Ground-state bootstrap of a triangle of quartic oscillators

On the whole of ℝ³, with ħ = 1, H = ½(p_x² + p_y² + p_z²) + V and
  V = 0.5(x² + y² + z²) + (x⁴ + y⁴ + z⁴) + [(x² − y²)² + (x² − z²)² + (y² − z²)²].
Bound the ground energy E₀ on both sides.

Bounds, including derived ones, are rounded outwards (lower ones down, upper ones up). Widths and growth factors come from the printed numbers, and keep two significant digits.

Expanded, V = 3x⁴ − 2x²y² − 2x²z² + 3y⁴ − 2y²z² + 3z⁴ + 0.5x² + 0.5y² + 0.5z². The ground state is invariant under z → −z, y → −y, x → −x, (y, z) → (z, y) and (x, y) → (y, x). The partial derivatives of V are
  V_x = 12x³ − 4xy² − 4xz² + x
  V_y = −4x²y + 12y³ − 4yz² + y
  V_z = −4x²z − 4y²z + 12z³ + z
Stationarity, ⟨[H, O]⟩ = 0, gives
  O = xp_x: ⟨p_x²⟩ = 12⟨x⁴⟩ − 4⟨x²y²⟩ − 4⟨x²z²⟩ + ⟨x²⟩
So E₀ = ⟨ε⟩, with ε = 9x⁴ − 6x²y² − 6x²z² + 9y⁴ − 6y²z² + 9z⁴ + x² + y² + z².

Every state has ⟨O†O⟩ ≥ 0, and the ground state also has ⟨O†[H, O]⟩ ≥ 0, as O cannot lower its energy. For O = ∂_x + W, with a polynomial W, these are ⟨P⟩ ≥ 0 and ⟨N⟩ ≥ 0, where
  P = xV_x + W² − W_x, N = ½V_xx − 2WV_x + 0.5|∇W|², and likewise in the other variables.

From below:
  O = ∂_x + 1.5x: P₁ = 12x⁴ − 4x²y² − 4x²z² + 3.25x² − 1.5
  O = ∂_y + 1.5y: P₂ = −4x²y² + 12y⁴ − 4y²z² + 3.25y² − 1.5
  O = ∂_z + 1.5z: P₃ = −4x²z² − 4y²z² + 12z⁴ + 3.25z² − 1.5
  ε − 0.5P₁ − 0.5P₂ − 0.5P₃ = 3x⁴ − 2x²y² − 2x²z² + 3y⁴ − 2y²z² + 3z⁴ − 0.625x² − 0.625y² − 0.625z² + 2.25
This equals 1.92 + vᵀGv, where the positive pivots of G's Gaussian elimination show that it is a sum of squares:
  v = (z², y², x², 1), G = [3, −1, −1, −0.3125; −1, 3, −1, −0.3125; −1, −1, 3, −0.3125; −0.3125, −0.3125, −0.3125, 0.33], pivots ≈ 3.0, 2.7, 2.0, 0.037
Hence E₀ ≥ 1.92.

From above:
  O = ∂_x + 4.3x: N₄ = −103.2x⁴ + 34.4x²y² + 34.4x²z² + 9.4x² − 2y² − 2z² + 9.745
  O = ∂_y + 4.3y: N₅ = 34.4x²y² − 103.2y⁴ + 34.4y²z² − 2x² + 9.4y² − 2z² + 9.745
  O = ∂_z + 4.3z: N₆ = 34.4x²z² + 34.4y²z² − 103.2z⁴ − 2x² − 2y² + 9.4z² + 9.745
  −ε − 0.13N₄ − 0.13N₅ − 0.13N₆ = 4.416x⁴ − 2.944x²y² − 2.944x²z² + 4.416y⁴ − 2.944y²z² + 4.416z⁴ − 1.702x² − 1.702y² − 1.702z² − 3.80055
This equals −5.4 + vᵀGv:
  v = (z², y², x², 1), G = [4.416, −1.472, −1.472, −0.851; −1.472, 4.416, −1.472, −0.851; −1.472, −1.472, 4.416, −0.851; −0.851, −0.851, −0.851, 1.59945], pivots ≈ 4.4, 3.9, 2.9, 0.12
Hence E₀ ≤ 5.4.

Give weight 1 to x, y and z and weight 2 to each momentum. Both conditions, for all O up to a total weight, and stationarity, for products of two such O, form a semidefinite program in the moments. Its least and greatest ⟨H⟩ bound E₀, and its duals are checked exactly. The width between the bounds is relative to the zero-point energy, E₀ − min V ≈ 2.94.

constraints | free moments | lower | upper | width | seconds
⟨V⟩ with position moments only | 3 | 0 | none | — | 0.03
weight 2, without ⟨O†[H, O]⟩ ≥ 0 | 3 | 1.95 | none | — | 0.04
weight 2 (13 operators) | 3 | 1.95 | 5.27 | 1.1 | 0.06
weight 3 (32 operators) | 7 | 2.928 | 3.08 | 0.052 | 0.2
weight 4 (71 operators) | 13 | 2.94124 | 2.9445 | 0.0011 | 0.4
weight 5 (140 operators) | 22 | 2.9414152 | 2.941432 | 5.7×10⁻⁶ | 0.9
weight 6 (259 operators) | 36 | 2.94141791 | 2.94141802 | 3.7×10⁻⁸ | 3

Trial states give E₀ ≤ 2.9475 (Hartree product) and E₀ ≤ 2.94141795 (24 oscillator states a variable). The bootstrap's upper bound passes the first at weight 4.

With constraints left out at weight 4, each bound's distance from the opposite end of the best interval, [2.94141791, 2.94141795], grows by the factor in brackets:

restriction | lower | upper
momenta appear in no product | 2.916 (×140) | 5.27 (×760)
no product of two momenta | 2.94057 (×4.8) | 2.9456 (×1.4)
no O above weight 2 mixes variables | 2.877 (×360) | 3.12 (×58)
⟨O†[H, O]⟩ ≥ 0 only to weight 3, stationarity kept | 2.928 (×75) | 3.08 (×45)
⟨O†O⟩ only to weight 3 | 2.929 (×70) | 2.993 (×17)

The same constraints bound other means. The further columns are uncertified.

mean of | certified at weight 4 | a loose optimum at weight 2, without ⟨O†[H, O]⟩ ≥ 0 | Hartree product state
x² | [0.2073, 0.2085] | 0.33 | 0.21
x²y² | [0.04509, 0.04570] | 0.11 | 0.043
x⁴ | [0.11600, 0.11630] | 0.11 | 0.11
p_x² | [1.2377, 1.2394] | 0.76 | 1.24

O = x − 0.13x³ + 0.06xy² + 0.06xz² has zero mean, ⟨O[H, O]⟩ ≤ 0.452 and ⟨O²⟩ ≥ 0.1891, so E₁ − E₀ ≤ 2.391 (diagonalization gives 2.375). The variance of x is at least 0.207, so the dipole sum rule makes its polarizability at least 4 × 0.207² ≥ 0.171. The harmonic approximation min V + ½Σω, with min V ≈ 0 and ω ≈ 1, 1, 1, gives 1.5, which is provably too low.